Ising square-lattice fragment of six spins with a mode that reaches one spin

With Pauli matrices X, Y, Z, and no cut-off on the quanta, whose energy is the unit,
H = h + a†a + gV(a + a†), g = 0.8,
h = X₁ + X₂ + X₃ + X₄ + X₅ + X₆ + 0.25(Z₁Z₂ + Z₂Z₃ + Z₂Z₆ + Z₃Z₄ + Z₄Z₅ + Z₄Z₆),
V = Z₁.
Enclose the lowest energy E.

Bounds are rounded outwards (lower ones down, upper ones up). Gaps come from the printed numbers.

h has the lowest level −6.096. With |A|² = A†A, dropping |a + gV|² leaves h − 0.64V² ≥ −6.736, where
V² = 1.
The bound ignores the commutators
C = [h, V] = −2iY₁,
D = [V, C] = −4X₁,
C†C = 4.

Eigenstates have ⟨[H, Va]⟩ = ⟨(C − V)a − gV²⟩ = 0. Adding cg times this and its adjoint turns the square into |a + g(1 − c)V − gcC|², and leaves h − g²[(1 + c²)V² − c(1 − c)D + c²C†C]. Its lowest level, a lower bound on E for any c, is at least −6.540 at c = 0.1, −6.485 at 0.15, −6.459 at 0.2, −6.461 at 0.25 and −6.492 at 0.3 (near the best of eleven values tried, 30 ms in all). For c = 0.2 the operator is
h − 0.6656V² + 0.1024D − 0.0256C†C = −0.768 + 0.5904X₁ + X₂ + X₃ + X₄ + X₅ + X₆ + 0.25(Z₁Z₂ + Z₂Z₃ + Z₂Z₆ + Z₃Z₄ + Z₄Z₅ + Z₄Z₆).

The adiabatic bound works with the coordinate q = (a + a†)/2 instead. The zero-point energy of an oscillator of frequency κ gives a†a ≥ (1 − κ²)q² − (1 − κ)/2, and what is left can be minimized at each q. The lowest level of h + 1.6qV is concave in q, so it lies above its chords, and its slope is at most 1.6 in size. At q = 0, ±0.2, …, ±1 it is at least −6.096, −6.147, −6.287, −6.489, −6.729, −6.994. With κ = 0.45 the worst piece is −5.769 − 1.2q + 0.7975q² − 0.275, at q ≈ 0.752, so E ≥ −6.496. A finer and wider grid gives −6.494 at κ = 0.45, and a coherent state at q = 0.5 gives E ≤ −6.131.

Ritz gives −6.297 with 1 quantum, −6.338 with 2 and −6.34974 with 4. From below, E ≥ x if every 64×64 pivot Fₙ = h + n − x − (n + 1)g²VFₙ₊₁⁻¹V is positive, where a completed square shows Fₙ ≥ n/2 for large n. With that and Ritz at 16 quanta, E is in [−6.3499816, −6.3499815] (0.1 s). Relative to the shift from h's level (≈ 0.254) the gaps are 152% (square), 43% (commutator) and 57% (adiabatic).

uncertified means | h | D
lowest level at c = 0 | −6.10 | 3.97
at c = 0.2 | −6.09 | 3.95
Ritz state, with ⟨a†a⟩ ≈ 0.17 | −5.92 | 3.24

As g varies, with the lower bounds on the left:
g | square | commutator (c) | adiabatic (κ) | E | coherent state
0.2 | −6.136 | −6.119 (0.2) | −6.117 (0.96) | [−6.110, −6.109] | −6.095
0.4 | −6.256 | −6.187 (0.2) | −6.185 (0.85) | [−6.152, −6.151] | −6.095
0.6 | −6.456 | −6.300 (0.2) | −6.301 (0.65) | [−6.229, −6.228] | −6.095
0.8 | −6.736 | −6.459 (0.2) | −6.494 (0.45) | [−6.350, −6.349] | −6.131
1.2 | −7.536 | −6.917 (0.2) | −7.177 (0.2) | [−6.828, −6.827] | −6.722
1.6 | −8.656 | −7.877 (0.1) | −8.244 (0.1) | [−7.789, −7.788] | −7.768